Two qubits with XY exchange, and two modes with transverse and quadrature coupling

With Pauli matrices X, Y, Z and untruncated oscillators a and b, in units of a's quantum,
H = −0.25(X₁X₂ + Y₁Y₂) + a†a + 2b†b + 0.6X₁(a + a†) + [0.3i(Y₁ + Y₂)b† + h.c.].
Bound the ground energy E from below, by sums of squares and by constraints on the ground state's moments.

Bounds are rounded outwards (lower ones down, upper ones up). Gaps and percentages come from the printed numbers, unless stated otherwise.

H is real and commutes with X₁X₂(−1)^(b†b) and Y₁Y₂(−1)^(a†a). A Ritz state with up to 8 quanta gives E ≤ −0.87653628, which is S ≈ 0.377 below the uncoupled level at −0.500. Dropping the squares A†A with A = 0.6X₁ + a and 2A†A with A = 0.15i(Y₁ + Y₂) + b leaves −0.45 − 0.25X₁X₂ − 0.34Y₁Y₂, so E ≥ −1.0400, a gap of 0.43 S.

Any other squares A†A may be dropped too, if what remains acts on the qubits alone. Letting A combine a, a†, b, b† and qubit operators of the same symmetry gives −0.9075, closing 81% of that gap. Further terms in A, the best pair first, with the runners-up in brackets:
Y₁Y₂a and Y₁Y₂a†: −0.8894, 92% closed (in their place, the pair with Z₁Z₂a would reach about −0.8960 and that with Z₁b −0.8980).
Z₁b and Z₁b†: −0.8806, 98% closed (in their place, the pair with iX₁Y₂b would reach about −0.8806 and that with Z₂b −0.8823).
iY₁X₂b and iY₁X₂b†: −0.8789, 99% closed (in their place, the pair with Z₂b would reach about −0.8791 and that with Z₁Z₂b −0.8792).

Pruned and rounded, such a certificate is H = R + Σ Qᵢⱼvᵢ†vⱼ, with Q positive semidefinite and given by its lower triangle:
v = (X₁, iY₁Z₂, iZ₁Y₂, a, a†, Z₁b, Z₁b†, Y₁Y₂a, Y₁Y₂a†),
Q = [0.465; −0.074, 0.096; −0.069, −0.051, 0.118; 0.523, −0.024, −0.183, 0.745; 0.073, −0.024, 0.006, 0.051, 0.02; 0.235, −0.042, 0.292, 0.015, 0.053, 1.977; −0.065, 0.042, −0.008, −0.053, −0.015, 0, 0.023; −0.119, 0.024, −0.005, −0.018, −0.051, −0.016, 0.023, 0.216; 0.07, −0.024, 0.001, 0.051, 0.018, 0.023, −0.016, −0.051, 0.019].
Expanding reproduces H's terms with oscillators, for example:
X₁a: 0.523 + 0.073 + 0.005 − 0.001 = 0.6
iY₁b: −0.235 − 0.065 = −0.3
iY₂b: −0.292 − 0.008 = −0.3
a†a: 0.745 + 0.02 + 0.216 + 0.019 = 1
b†b: 1.977 + 0.023 = 2
X₂a: −0.024 + 0.024 = 0
iY₁Z₂a: 0.024 − 0.024 = 0
iZ₁Y₂a: −0.119 − 0.07 + 0.183 + 0.006 = 0
X₁Z₂b: −0.042 + 0.042 = 0
a²: 0.051 − 0.051 = 0
What remains is R = −0.741 − 0.148(X₁X₂ + Y₁Y₂ + Z₁Z₂), whose lowest eigenvalue gives E ≥ −0.889. This short version closes 92% of the first gap.

Allowing every A that is linear in the oscillators is the same as minimizing ⟨H⟩ over moments of degree 2 with all ⟨A†A⟩ ≥ 0, and gives −0.8784. An eigenstate also has ⟨[H, O]⟩ = 0, which that optimum violates. Of the most violated cases, these four gain most, with shares from unrounded bounds:
[H, X₁a] = −0.6 − X₁a + 0.5iZ₁Y₂a − 0.6(Z₁ab − Z₁b†a) has the mean 0.0097. Imposed alone, it closes 3.9% of what is left.
[H, X₂a] = −0.6X₁X₂ − X₂a + 0.5iY₁Z₂a − 0.6(Z₂ab − Z₂b†a) has the mean 0.0052. Imposed alone, it closes 1.1% of what is left.
[H, iZ₁Y₂a] = 0.6Y₁Y₂ + 0.5X₁a − iZ₁Y₂a + 1.2(Y₁Y₂a² + Y₁Y₂a†a) + 0.6i(X₁Y₂ab − X₁Y₂b†a) has the mean 0.0098. Imposed alone, it closes under 1% of what is left.
[H, iY₁Z₂a] = −0.6Z₁Z₂ + 0.5X₂a − iY₁Z₂a − 1.2(Z₁Z₂a² + Z₁Z₂a†a) + 0.6i(Y₁X₂ab − Y₁X₂b†a) has the mean 0.0053. Imposed alone, it closes under 1% of what is left.
A ground state has ⟨O†[H, O]⟩ ≥ 0 as well, since O cannot lower its energy. The cases that limit the fourth moments are
O = a²: ⟨1.2X₁a†²a + 2a†²a²⟩ ≤ 0.
O = ab: ⟨0.3i(Y₁a†b†a + Y₂a†b†a) + 0.6X₁a†b†b + 3a†b†ab⟩ ≤ 0.
O = b²: ⟨0.6i(Y₁b†²b + Y₂b†²b) + 4b†²b²⟩ ≤ 0.

In the table O runs over the products whose commutator fits the degree, and ⟨Oᵢ†[H, Oⱼ]⟩ is a positive matrix.
constraints | moments | lower bound | gap/S | time
degree 2: squares | 35 | −0.8784 | 0.0049 | 10 ms
and [H, O] | 35 | −0.8778 | 0.0034 | 10 ms
and O†[H, O] | 35 | −0.8778 | 0.0034 | 20 ms
degree 4: squares alone | 151 | −0.8784 | 0.0049 | 70 ms
and O†[H, O] for O = a², ab, b² | 151 | −0.876554 | 4.7e-5 | 70 ms
and [H, O] | 151 | −0.876548 | 3.1e-5 | 70 ms
and O†[H, O] | 151 | −0.87653629* | 2.7e-8 | 0.3 s
*Proved, but the solver was too inaccurate to tell whether these constraints give more.
Squares of degree 4 alone gain nothing, as their quartic terms cannot cancel. The solver's residuals are bounded with the ground state's ‖aᵏψ‖ ≤ 0.6ᵏ and ‖bᵏψ‖ ≤ 0.3ᵏ, which follow from taking those powers for O. Maximizing ⟨H⟩ under the last row's constraints gives E ≤ −0.8765361 with no trial state.

With ⟨H⟩ held below the Ritz bound, the sixth row encloses these moments of the equal mixture of ground states:
moment | first row's optimum (uncertified) | proved
⟨X₁X₂⟩ | 0.912 | [0.9111, 0.9113]
⟨Y₁Y₂⟩ | 0.739 | [0.7405, 0.7406]
⟨X₁a⟩ | −0.427 | [−0.4177, −0.4176]
⟨iY₁b⟩ | 0.188 | [0.1892, 0.1893]
⟨iY₂b⟩ | 0.214 | [0.2139, 0.2140]
⟨a²⟩ | 0.256 | [0.2506, 0.2507]
⟨a†a⟩ | 0.192 | [0.1833, 0.1834]
⟨b†b⟩ | 0.048 | [0.0481, 0.0482]